Which operators carry a lower bound: the π electrons of borole with its C5–H10 bond stretched to 1.45 Å

Borole (C₄H₅B, SMILES B1C=CC=C1, with its heavy atoms numbered from the left), with its C5–H10 bond stretched from 1.08 to 1.45 Å. Bond lengths in Å: C2–C3, C4–C5 1.34. We keep 4 electrons in 5 delocalized RHF/6-31G orbitals, named by their main parts, and freeze the other 30. Filled in the mean field: 1 = p(B) + p(C2) + p(C3) + p(C4) + p(C5), 2 = p(C2) + p(C3) − p(C4) − p(C5). Empty: 3 = p(B) + p(C2) − p(C3) − p(C4) + p(C5), 4 = p(B) − p(C2) + p(C4) − p(C5), 5 = p(C2) − p(C3) + p(C4) − p(C5).

Let a_p and b_p remove an up and a down electron from orbital p, and E_pq = a_p†a_q + b_p†b_q. Then H = Σ h_pq E_pq + ½ Σ (pq|rs) (E_pq E_rs − δ_qr E_ps) is defined by these rounded integrals, with h_pq = h_qp and (pq|rs) = (qp|rs) = (rs|pq). Any others are set to zero. That can drop small repulsion integrals, apart from their mean field, which we add to h. With that and the rounding, this H is only a model of the active space. Energies are in millihartree.
h11 = −1363, h22 = −1212, h33 = −1040, h44 = −802, h55 = −929, h13 = 56, h14 = −3, h25 = 30, h34 = 114
(11|11) = 342, (11|22) = 331, (11|33) = 302, (11|44) = 300, (11|55) = 356, (22|22) = 338, (22|33) = 292, (22|44) = 310, (22|55) = 345, (33|33) = 335, (33|44) = 332, (33|55) = 309, (44|44) = 365, (44|55) = 304, (55|55) = 394
(12|12) = 102, (13|13) = 62, (14|14) = 37, (15|15) = 59, (23|23) = 29, (24|24) = 55, (25|25) = 78, (34|34) = 80, (35|35) = 68, (45|45) = 68
(11|13) = −32, (11|25) = −24, (11|34) = −42, (22|13) = −9, (22|14) = −23, (22|25) = 6, (22|34) = −44, (33|13) = 9, (33|14) = 13, (33|25) = −2, (33|34) = 29, (44|12) = −3, (44|13) = 38, (44|14) = −20, (44|24) = 3, (44|25) = 41, (44|34) = 26, (44|35) = −3, (44|45) = 2, (55|12) = 3, (55|13) = −48, (55|14) = 3, (55|24) = −2, (55|25) = −39, (55|34) = −62, (55|35) = 4
(12|15) = −11, (12|23) = 6, (12|24) = −48, (12|34) = 2, (12|35) = 77, (12|45) = −78, (13|14) = −27, (13|25) = 63, (13|34) = 41, (14|24) = −2, (14|25) = −44, (14|34) = 16, (15|23) = 39, (15|24) = −36, (15|35) = −24, (23|24) = −31, (23|35) = −5, (23|45) = −10, (24|35) = −26, (24|45) = 45, (25|34) = 18, (25|45) = −2, (34|45) = −3, (35|45) = −61

E₀ is the lowest energy of this finite-basis H for 4 electrons with total spin 0. ⟨H⟩ is linear in the moments γ_pq = ⟨E_pq⟩ and Γ(pq|rs) = ⟨E_pq E_rs⟩ − δ_qr γ_ps, the spin-free one- and two-electron reduced density matrices (RDMs). As H is real, we can take the state to be real, with γ_pq = γ_qp and Γ(pq|rs) = Γ(rs|pq) = Γ(qp|sr). Minimizing ⟨H⟩ over all values of the moments that meet a chosen set of necessary conditions is a semidefinite program, and gives a lower bound (the variational 2-RDM method, or bootstrap).

Our operators are the excitations E_pq, the triplet excitations M_pq = √6 b_p†a_q, the singlet pairs S_pq = b_q a_p + b_p a_q, the triplet pairs T_pq = √6 a_q a_p, the hole pairs S† and T†, and c_p = √2 a_p and c†. The square roots only clear fractions. Averaging a state over all directions of its spin leaves γ and Γ unchanged, so we always do so, for trial states too. Then γ and Γ determine the averages of our operators' products. Normal ordering gives
⟨E_pq†E_rs⟩ = δ_pr γ_qs + Γ(qp|rs)
⟨M_pq†M_rs⟩ = 3δ_pr γ_qs − Γ(qp|rs) − 2Γ(qs|rp)
⟨S_pq†S_rs⟩ = Γ(pr|qs) + Γ(ps|qr)
⟨T_pq†T_rs⟩ = Γ(pr|qs) − Γ(ps|qr)

The N-representability conditions that we impose are:
- Sum rules, two for the number of electrons and one for the total spin: R = Σ γ_pp − 4, R_pq = Σ_r Γ(pq|rr) − 3γ_pq and V_pq = Σ_r Γ(pr|rq) are zero.
- Box bounds: 0 ≤ γ_pp ≤ 2, 0 ≤ Γ(pp|qq) ≤ 4, and any other γ is within ±1 and Γ within ±2.
- ⟨A†A⟩ ≥ 0 for each single operator A above.
- The square O†O has ⟨O†O⟩ ≥ 0 for every real combination O of the operators in a chosen basis, so that their moment matrix ⟨A†B⟩ is positive semidefinite. It has a block for each type of operator, and the constant 1 counts as type E. Complete blocks give the P (S, T), Q (S†, T†) and G (E, M) conditions.

This H is small enough to diagonalize, so we do that first. To make a trial state, we take the main kets of the exact lowest state, and optimize and round their amplitudes. This trial state, which we don't normalize, gives an upper bound. In its kets, pq creates the singlet pair a_p†b_q† + a_q†b_p†, and pp creates a_p†b_p†.
ψ = 200|11 22⟩ − 27|11 33⟩ − 18|22 33⟩ + 17|11 34⟩ − 17|11 55⟩ + 15|12 35⟩ − 14|11 44⟩ − 14|22 55⟩ − 9|12 45⟩ + 7|22 34⟩ + 7|33 55⟩ − 6|22 44⟩ − 5|13 25⟩ − 4|34 55⟩ − 3|11 25⟩ + 2|14 25⟩ + 2|44 55⟩
Its energy is U ≈ −3410.551, and its correlation energy, counted from its first ket, is 61. The orbitals hold 1.93, 1.88, 0.10, 0.04 and 0.06 electrons, each rounded separately. By the gap we mean U minus the lower bound, and by a gain or loss a rise or fall of the lower bound. We also use E₀ to judge our progress and decide when to stop.

We start with all 111 operators in the basis. The bound is then −3412.249, and the gap is 1.698. Adding the T1 and T2 conditions as well, ⟨O†O + OO†⟩ ≥ 0 for every cubic O, would leave 0.270. The question is which of our operators the bound needs, if we let the gap grow to a limit of about 23. Choices are made before rounding, and ties or very near ties are broken arbitrarily. Gains, losses and computed bounds follow from the rounded gaps, so a very small gain or loss shows as zero. Moments, matrix entries, weights and other diagnostics are each rounded from unrounded values, so they can disagree in the last digits, or show as zero when small. Numbers are computed in floating point unless they are called proved. Proved bounds are rounded outwards, and the windows between them come from the printed numbers, as do percentages. By the minimizer we mean the optimal moments, taken near their analytic centre if they aren't unique.

Leaving aside the smallest blocks:
block | operators | gap without it | gap with no other block
E | 26 | 38.0 | 51.0
M | 25 | 2.674 | 1018
S | 15 | 6.17 | 1729
S† | 15 | 1.822 | 2245
T | 10 | 2.228 | 8473
T† | 10 | 1.698 | 8501

The dual solution is a certificate: it writes ⟨H⟩ as the bound plus nonnegative terms, such as weighted squares. A term's slack is its value in ψ, so the slacks add up to the gap and show where the bound, or ψ, falls short. In a tight certificate, an operator's square can therefore have a large weight only if the operator nearly annihilates ψ. A certificate's split into squares isn't unique, so squares that we quote in different places can come from different splits.

These are some of the certificate's main squares:
weight | operator | slack
119 | S34 + 0.41 S33 + 0.39 S44 + 0.23 S14 + … | 0.07
105 | E15 + 0.48 E23 − 0.16 E24 + 0.11 E32 + … | 0.16
92 | E13 + 0.88 E25 − 0.24 E14 + 0.23 E52 + … | 0.18
75 | E12 + 0.97 E35 − 0.71 E24 + 0.69 E21 + … | 0.21
48 | S44 + 0.4 S55 + 0.12 S22 + 0.08 S11 + … | 0.09
28 | M15 − 0.76 M24 + 0.35 M35 + 0.31 M23 + … | 0.15
27 | M25 − 0.74 M14 + 0.56 M13 + 0.2 M33 + … | 0.14
The operator S34 + 0.6 S33 takes an electron from the combination of orbitals φ4 + 0.6φ3 (where φ_p is orbital p), which holds only 0.001 electrons. So its square averages to only 0.0014 in ψ, against 0.032 for S34 alone.
To see why E23 and E32 go together, note that E23|11 33⟩ = E32|11 22⟩. These kets have amplitudes −27 and 200 in ψ, so they cancel in E23 + 0.14 E32. Its square averages to 0.020 in ψ, against 0.053 for E23 alone.
Note that E13|12 35⟩ = −E52|11 22⟩ and E13|13 25⟩ = 2 E52|11 22⟩. In ψ, |12 35⟩, |13 25⟩ and |11 22⟩ have amplitudes 15, −5 and 200, so they cancel in E13 + 0.12 E52. Its square averages to 0.018 in ψ, against 0.048 for E13 alone.

Losses from leaving out sum rules instead: the R_pp → 0.000; the other R_pq → 0.000; the spin rules → 0.712; all but R → 0.899.

We first remove the whole of blocks S†, T†, c and c†, which leaves a gap of 1.822. We then try removing each operator in turn, and drop E44, M11, M33, M34, M43, M44, M54, M55, S23, T12, T13, T35 and T45, which add little. That leaves a gap of 1.915. From here we remove one operator at a time. Removing an operator is like adding an infinite ε to its diagonal entry in the moment matrix. As ε grows, the bound falls at the rate Z, the operator's diagonal entry in the certificate's Gram matrix. But Z shrinks as other operators take over, at first over the range r = −Z/(dZ/dε). So Zr is a rough guide to the loss. It is usually too low, and far too low if the others can't take over fully. One extra solve gives Z and r for every operator, from the interior-point solver's Hessian on the central path at a barrier weight of gap/200. The first time, we try every removal by solving again. After that we try the four with the least Zr, five at random, and those that lost least when last tried. We take the one that loses least, and the tables show it with a random sample of the others that we tried.

Next we remove M21, which leaves a gap of 1.946.

With 62 operators left, the gap is 1.946. We try 9 removals, and show 6.
operator | Z | r | Zr | loss
E22 | 4.1 | 0.010 | 0.041 | 0.165
E35 | 70 | 0.084 | 5.9 | 9.31
E42 | 1.5 | 0.95 | 1.4 | 3.18
M12 | 1.0 | 0.060 | 0.060 | 0.073
M22 | 0.40 | 0.14 | 0.056 | 0.078
M45 | 2.0 | 0.061 | 0.12 | 0.176
We remove M12.
The new minimizer has Γ(11|22) = 3.678 (3.654 in ψ) and γ22 = 1.868 (1.876 in ψ). For A = M12 and B = M35,
⟨A†A⟩ = 3γ22 − 2Γ(11|22) − Γ(12|21) = 0
⟨A†B⟩ = −Γ(12|53) − 2Γ(13|52) = −0.041, ⟨B†B⟩ = 3γ55 − 2Γ(33|55) − Γ(35|53) = 0.08
So O = A + 0.4B has ⟨O†O⟩ = −0.020, against 0.088 in ψ.

Next we remove M22, which leaves a gap of 2.070.

With 60 operators left, the gap is 2.070. We try 10 removals, and show 6.
operator | Z | r | Zr | loss
E22 | 4.1 | 0.011 | 0.045 | 0.149
E34 | 11 | 0.0061 | 0.067 | 0.055
E51 | 1.6 | 1.3 | 2.1 | 3.91
M32 | 1.0 | 1.4 | 1.4 | 1.22
M45 | 1.2 | 0.070 | 0.084 | 0.092
S55 | 19 | 0.043 | 0.82 | 2.12
We remove E34. That makes S34 matter more: its loss rises from 2.90 to 25.59.
The new minimizer has Γ(34|43) = 0.012 (0.016 in ψ; coefficient 80 in ⟨H⟩) and Γ(14|43) = −0.004 (0.000 in ψ; coefficient 32 in ⟨H⟩). For A = E34, B = E33, C = E14 and D = E25,
⟨A†A⟩ = γ44 + Γ(34|43) = 0.0506
⟨A†B⟩ = γ34 + Γ(33|34) = −0.0871, ⟨B†B⟩ = γ33 + Γ(33|33) = 0.1508
⟨A†C⟩ = Γ(14|43) = −0.0039, ⟨B†C⟩ = Γ(14|33) = 0.0008, ⟨C†C⟩ = γ44 + Γ(14|41) = 0.0158
⟨A†D⟩ = Γ(25|43) = −0.0077, ⟨B†D⟩ = Γ(25|33) = 0.0043, ⟨C†D⟩ = Γ(14|52) = −0.022, ⟨D†D⟩ = γ55 + Γ(25|52) = 0.065
So O = A + 0.6B + 0.5C + 0.2D has ⟨O†O⟩ = −0.0030, against 0.0032 in ψ.

Next we remove M45, which leaves a gap of 2.211.

With 58 operators left, the gap is 2.211. We try 9 removals, and show 6.
operator | Z | r | Zr | loss
E22 | 3.5 | 0.0072 | 0.025 | 0.161
E25 | 91 | 0.066 | 6.0 | 42.9
E33 | 5.7 | 0.0092 | 0.052 | 0.525
M35 | 0.92 | 0.032 | 0.029 | 0.061
M53 | 0.44 | 0.079 | 0.035 | 0.063
S34 | 126 | 0.056 | 7.1 | 25.51
We remove M35.

Next we remove M53, which leaves a gap of 2.295.

With 56 operators left, the gap is 2.295. We try 13 removals, and show 5.
operator | Z | r | Zr | loss
1 | 138 | 0.00094 | 0.13 | 1.32
E32 | 2.9 | 1.4 | 4.1 | 7.33
M14 | 11 | 0.011 | 0.12 | 0.306
S24 | 57 | 0.0074 | 0.42 | 7.43
S25 | 34 | 0.026 | 0.88 | 1.59
We remove M14. That makes S12 matter more: its loss rises from 0.652 to 2.74.

Next we remove S15, which leaves a gap of 2.812.

With 54 operators left, the gap is 2.812. We try 11 removals, and show 6.
operator | Z | r | Zr | loss
E11 | 16 | 0.021 | 0.34 | 4.50
E22 | 4.2 | 0.014 | 0.059 | 0.48
E23 | 36 | 0.12 | 4.3 | 23.47
E33 | 6.1 | 0.014 | 0.085 | 0.77
M23 | 3.6 | 0.094 | 0.34 | 0.61
M41 | 0.081 | 3.3 | 0.27 | 0.49
We remove E22.

With 53 operators left, the gap is 3.29. We try 14 removals, and show 6.
operator | Z | r | Zr | loss
E21 | 41 | 0.41 | 17 | 181.2
E25 | 109 | 0.23 | 25 | 155.5
M24 | 4.5 | 0.029 | 0.13 | 0.63
M41 | 0.084 | 3.2 | 0.27 | 0.48
S12 | 1.4 | 0.92 | 1.3 | 2.68
T23 | 13 | 0.055 | 0.72 | 0.60
We remove M41. That makes S12 matter more: its loss rises from 2.68 to 3.68.

Next we remove M24, which leaves a gap of 4.29.

With 51 operators left, the gap is 4.29. We try 9 removals, and show 8.
operator | Z | r | Zr | loss
E33 | 1.2 | 0.080 | 0.10 | 1.03
E35 | 72 | 0.17 | 12 | 26.2
M25 | 7.7 | 0.18 | 1.4 | 2.19
M31 | 0.39 | 3.7 | 1.4 | 2.36
M42 | 0.22 | 2.9 | 0.64 | 1.17
S13 | 14 | 0.094 | 1.3 | 4.67
T23 | 12 | 0.060 | 0.72 | 0.60
T34 | 7.0 | 0.17 | 1.2 | 12.00
We remove T23.
The new minimizer has Γ(22|33) = 0.015 (0.06 in ψ), Γ(23|32) = −0.015 (−0.042 in ψ; coefficient 29 in ⟨H⟩), Γ(11|55) = 0.04, Γ(12|53) = −0.046, Γ(13|52) = 0.048 and Γ(15|51) = −0.04. For O = T23 + 0.7 T15,
⟨O†O⟩ = [Γ(22|33) − Γ(23|32)] + 0.49[Γ(11|55) − Γ(15|51)] + 1.4[Γ(12|53) − Γ(13|52)] = 0.030 + 0.039 − 0.132 = −0.063, against 0.012 in ψ.

With 50 operators left, the gap is 4.89. We try 13 removals, and show 6.
operator | Z | r | Zr | loss
E42 | 2.1 | 2.1 | 4.4 | 8.68
E43 | 4.8 | 0.27 | 1.3 | 78.8
E54 | 17 | 0.10 | 1.7 | 10.89
M13 | 16 | 0.15 | 2.4 | 2.37
M42 | 0.21 | 2.9 | 0.61 | 1.13
S14 | 32 | 0.071 | 2.3 | 127.1
We remove M42. That makes S12 matter more: its loss rises from 5.49 to 7.25.

Next we remove these, with the gap after each: M23 → 6.61; M32 → 6.61; M51 → 6.61; M15 → 6.62; M25 → 7.23.

With 44 operators left, the gap is 7.23. We try 9 removals, and show 6.
operator | Z | r | Zr | loss
E32 | 3.9 | 2.5 | 10 | 13.41
E33 | 3.2 | 0.10 | 0.32 | 1.43
M13 | 7.5 | 0.081 | 0.61 | 0.15
M31 | 0.10 | 2.6 | 0.26 | 0.15
M52 | 0.077 | 2.3 | 0.18 | 0.15
S25 | 8.1 | 0.028 | 0.23 | 1.13
We remove M13.
The new minimizer has Γ(11|33) = 0.144 (0.121 in ψ) and Γ(13|13) = −0.23 (−0.17 in ψ; coefficient 62 in ⟨H⟩). For A = M13, B = M31 and C = M52,
⟨A†A⟩ = 3γ33 − 2Γ(11|33) − Γ(13|31) = 0.087
⟨A†B⟩ = −3Γ(13|13) = 0.70, ⟨B†B⟩ = 3γ11 − 2Γ(11|33) − Γ(13|31) = 5.56
⟨A†C⟩ = −Γ(13|25) − 2Γ(15|23) = 0.54, ⟨B†C⟩ = −2Γ(12|53) − Γ(13|52) = −0.03, ⟨C†C⟩ = 3γ22 − 2Γ(22|55) − Γ(25|52) = 5.51
So O = A − 0.1B − 0.1C has ⟨O†O⟩ = −0.051, against 0.017 in ψ.

Next we remove these, with the gap after each: M31 → 7.38; M52 → 7.38.

With 41 operators left, the gap is 7.38. We try 13 removals, and show 8.
operator | Z | r | Zr | loss
E12 | 69 | 0.21 | 14 | 199.4
E21 | 36 | 0.59 | 21 | 187.6
E33 | 2.1 | 0.14 | 0.29 | 1.65
E52 | 6.1 | 1.9 | 12 | 19.70
S11 | 1.5 | 3.9 | 5.9 | 11.51
S25 | 10 | 0.020 | 0.20 | 1.01
T25 | 39 | 0.13 | 5.1 | 3.73
T34 | 8.1 | 0.11 | 0.89 | 9.51
We remove S25. That makes E45 matter more: its loss rises from 4.45 to 31.0.
The new minimizer has Γ(24|54) = −0.016 (0.002 in ψ; coefficient 90 in ⟨H⟩), Γ(23|54) = −0.030 (−0.002 in ψ; coefficient −20 in ⟨H⟩), Γ(22|55) = 0.013 (0.06 in ψ), Γ(24|53) = −0.003, Γ(25|52) = −0.006, Γ(33|44) = 0.04, Γ(34|43) = 0.00, Γ(34|44) = −0.015 and Γ(44|44) = 0.017. For O = S25 + 0.8 S34 + 0.7 S44,
⟨O†O⟩ = [Γ(22|55) + Γ(25|52)] + 0.64[Γ(33|44) + Γ(34|43)] + 0.98Γ(44|44) + 1.6[Γ(23|54) + Γ(24|53)] + 2.8Γ(24|54) + 2.24Γ(34|44) = 0.007 + 0.026 + 0.017 − 0.053 − 0.045 − 0.034 = −0.082, against 0.045 in ψ.

Next we remove E33, which leaves a gap of 9.63.

With 39 operators left, the gap is 9.63. We try 10 removals, and show 7.
operator | Z | r | Zr | loss
1 | 37 | 0.038 | 1.4 | 72.9
E14 | 93 | 0.075 | 7.0 | 37.4
E41 | 1.8 | 1.9 | 3.4 | 6.64
S13 | 8.6 | 1.9 | 16 | 54.2
T15 | 12 | 0.15 | 1.8 | 2.49
T24 | 47 | 0.15 | 7.1 | 2.56
T34 | 8.8 | 0.14 | 1.2 | 16.39
We remove T15.
The new minimizer has Γ(12|54) = 0.051 (0.032 in ψ; coefficient −156 in ⟨H⟩), Γ(11|55) = 0.035 (0.066 in ψ), Γ(22|44) = 0.003 (0.017 in ψ), Γ(14|52) = −0.031, Γ(15|51) = −0.03 and Γ(24|42) = 0.00. For O = T24 − 0.7 T15,
⟨O†O⟩ = [Γ(22|44) − Γ(24|42)] + 0.49[Γ(11|55) − Γ(15|51)] − 1.4[Γ(12|54) − Γ(14|52)] = 0.003 + 0.032 − 0.115 = −0.080, against 0.0077 in ψ.

Next we remove T24, which leaves a gap of 12.19.

With 37 operators left, the gap is 12.19. We try 10 removals, and show 7.
operator | Z | r | Zr | loss
1 | 38 | 0.036 | 1.4 | 70.3
E42 | 2.2 | 1.9 | 4.2 | 8.10
E51 | 2.8 | 2.2 | 6.2 | 10.39
S11 | 1.7 | 3.6 | 6.1 | 12.61
S14 | 19 | 0.077 | 1.5 | 173.8
T25 | 23 | 0.13 | 3.0 | 3.27
T34 | 7.6 | 0.20 | 1.5 | 14.61
We remove T25.
The new minimizer has Γ(22|55) = 0 (0.06 in ψ), Γ(11|44) = 0.02 (0.05 in ψ), Γ(15|42) = −0.029 (−0.017 in ψ; coefficient −72 in ⟨H⟩), Γ(12|45) = 0.043, Γ(14|41) = −0.01 and Γ(25|52) = 0. For O = T25 − 0.8 T14,
⟨O†O⟩ = [Γ(22|55) − Γ(25|52)] + 0.64[Γ(11|44) − Γ(14|41)] − 1.6[Γ(12|45) − Γ(15|42)] = 0.000 + 0.019 − 0.115 = −0.096, against 0.007 in ψ.

With 36 operators left, the gap is 15.46. We try 11 removals, and show 8.
operator | Z | r | Zr | loss
E24 | 90 | 0.17 | 15 | 142.7
E31 | 10 | 2.4 | 24 | 34.0
E35 | 62 | 0.20 | 12 | 99.1
E41 | 2.4 | 1.8 | 4.3 | 7.20
E43 | 6.6 | 0.24 | 1.6 | 80.7
E51 | 2.6 | 2.0 | 5.2 | 9.44
S14 | 26 | 0.036 | 0.94 | 173.4
S45 | 78 | 0.26 | 20 | 191.1
We remove E41. That makes E52 matter more: its loss rises from 21.5 to 39.1.
The new minimizer has Γ(14|25) = 0.25 (0.12 in ψ; coefficient −88 in ⟨H⟩). For A = E25, B = E41, C = E31 and D = E52,
⟨A†A⟩ = γ55 + Γ(25|52) = 0.060
⟨A†B⟩ = Γ(14|25) = 0.250, ⟨B†B⟩ = γ11 + Γ(14|41) = 1.88
⟨A†C⟩ = Γ(13|25) = −0.284, ⟨B†C⟩ = Γ(13|41) = 0.01, ⟨C†C⟩ = γ11 + Γ(13|31) = 1.87
⟨A†D⟩ = Γ(25|25) = −0.169, ⟨B†D⟩ = Γ(14|52) = −0.04, ⟨C†D⟩ = Γ(13|52) = 0.07, ⟨D†D⟩ = γ22 + Γ(25|52) = 1.84
So O = A − 0.13B + 0.1C + 0.1D has ⟨O†O⟩ = −0.025, against 0.012 in ψ.

Every removal that we try now would take the gap past our limit, so we stop. A check of all the removals shows that the cheapest, of E42, would raise it to 29.89. We end with these 35 operators, for which the bound is −3433.21 and the gap is 22.66:
Block E: all but E22, E33, E34, E41 and E44
Block S: all but S15, S23 and S25
Block T: T14, T34

Losses don't add. Two operators that can stand in for each other lose more together than the sum, and two that need each other lose less. We try a random 40 of the 447 pairs that share an orbital or a block. These are the three that lose most relative to the sum, the two that lose least, and three more at random:
A | B | without A | without B | without both
1 | E42 | 61.6 | 7.23 | 90.0
E13 | S14 | 218.5 | 211.0 | 329
E14 | S34 | 224.5 | 507 | 965
E15 | E24 | 187.3 | 147.1 | 261.6
E15 | E55 | 187.3 | 370 | 557
E21 | E53 | 184.8 | 19.9 | 504
E31 | S11 | 43.1 | 81.1 | 309
E53 | E54 | 19.9 | 11.5 | 80.7

The sum-of-squares certificate for the conditions that we chose, rounded to rational numbers and verified in exact arithmetic, proves E₀ ≥ −3433.22. These are some of its main squares:
weight | operator | slack
152 | S34 + 0.26 S33 + 0.25 S44 + 0.22 S14 + … | 0.1
136 | E15 + 0.27 E23 − 0.25 E24 + 0.14 E32 + … | 0.5
133 | E14 − 0.33 E25 − 0.21 E13 − 0.32 + … | 3.7
109 | E25 + 0.41 E13 − 0.26 E55 + 0.22 E31 + … | 2.7
96 | E12 − 0.73 E45 + 0.63 E35 − 0.49 E24 + … | 1.9
83 | S44 + 0.17 S55 + 0.12 S22 + 0.12 S11 + … | 1.9
The operator S33 + 1.6 S34 takes an electron from the combination of orbitals φ3 + 1.6φ4, which holds only 0.001 electrons. So its square averages to only 0.0042 in ψ, against 0.10 for S33 alone.

With the trial state, we have proved −3433.22 ≤ E₀ ≤ −3410.55, a window of 22.67, or 37% of ψ's correlation energy. Our earlier diagonalization gave E₀ ≈ −3410.81, so the lower bound is off by 22.41 and the upper by 0.26.